Bosons with frustrated hopping on the triangular lattice at filling 1/4

Each site of the infinite triangular lattice holds any number of bosons, n = b†b. A site has 6 neighbours.
H = Σ_⟨ij⟩ K_ij + Σ u_i, with K_ij = b_i†b_j + h.c. and u = (5/2)n(n − 1).
Bound e, the lowest energy per site at mean density ⟨n⟩ = 1/4.

Bounds and percentage ranges are rounded outwards (lower ends down, upper ends up). Gaps and other percentages come from the printed numbers.

Anderson's bound writes H as a sum of overlapping cluster Hamiltonians h, each at least its lowest level. A chemical potential handles the density: replacing u by v = u + 6n shifts e by 1.5. Each h conserves N = Σ n, so small N can be diagonalized (levels at or near the minimum are rounded down, to certified floors). For the tail of large N, h is bounded by a sum of one-site floors, since ±K_ij ≤ n_i + n_j.
A bond has h = K₁₂ + (1/6)(v₁ + v₂). On |0, 2⟩, |1, 1⟩, |2, 0⟩ it is [17/6, √2, 0; √2, 2, √2; 0, √2, 17/6]. For N = 0…2 the lowest levels are 0, −0.0001, 0.374. For whole n the floor is (5/12)n² − (5/12)n ≥ 0 on each end, so h ≥ 0 for all N. So e ≥ −1.5 + 3 × (−0.0001) ≥ −1.501.

Trial states bound e from above. The best Gutzwiller product of one-site states that was found has probabilities P(0), P(1), … ≈ 0.760, 0.230, 0.010, <0.001, … with |⟨b⟩| = 0.49; its phases are optimized over a 3-site cell. From its unrounded amplitudes, on-site energy 0.0504 and hopping −0.7116 give e ≤ −0.661. Products of clusters of 2 sites, holding 1/6 of the bonds, give −0.662. Those of 3 sites, holding 1/3 of the bonds, give −0.663.

In the table, a cluster's bonds first have equal weights within a class, each with its share of its ends. Then each u, n and bond gets its own weight. The chemical potential is optimized for every entry. Sectors up to the listed N are certified one by one. A star is all the bonds at one site. A star's rim is the bonds among its tips. An asterisk means that the tail's floor is reached, so a higher N could do better. Gaps from the reweighted bounds to −0.663 are relative to T = 0.711, the size of the hopping energy in the cluster product.
clusters | sites | N ≤ | states in the largest sector | e ≥ (equal) | e ≥ (reweighted) | gap | seconds
bonds | 2 | 24 | 25 | −1.501 | −1.501 | 118% | 0.2
pairs of adjacent bonds | 3 | 4 | 15 | −1.501 | −1.501 | 118% | 0.1
triangles | 3 | 6 | 28 | −0.751 | −0.751 | 12% | 0.2
two triangles on one bond | 4 | 9 | 220 | −0.984 | −0.751 | 12% | 0.5
stars | 7 | 7 | 1716 | −1.454* | −1.444* | 110% | 3
stars with their rims | 7 | 7 | 1716 | −1.362* | −1.344* | 96% | 2

At the optimum the 3-site cluster has N = 0 and 1 with weights 0.25 and 0.75, and P(n) ≈ 0.750, 0.250, <0.001, …, against 0.760, 0.231, 0.009, <0.001, … in the cluster product. Thus −0.751 ≤ e ≤ −0.663, and the Gutzwiller bound is too high by 0.28% to 13% of T.

With the hopping scaled by s, using reweighted triangles:
s | e ≥ | Gutzwiller e ≤ | its largest |⟨b⟩|
1/4 | −0.188 | −0.149 | 0.46
1/2 | −0.376 | −0.313 | 0.47
3/4 | −0.563 | −0.484 | 0.48
5/4 | −0.938 | −0.840 | 0.49
3/2 | −1.126 | −1.021 | 0.49
2 | −1.501 | −1.387 | 0.49
As e is concave in s, the true hopping energy at s = 1 is at least (−1.501 + 0.663)/1 = −0.838 and at most (−0.663 + 0.188)/0.75 < −0.633.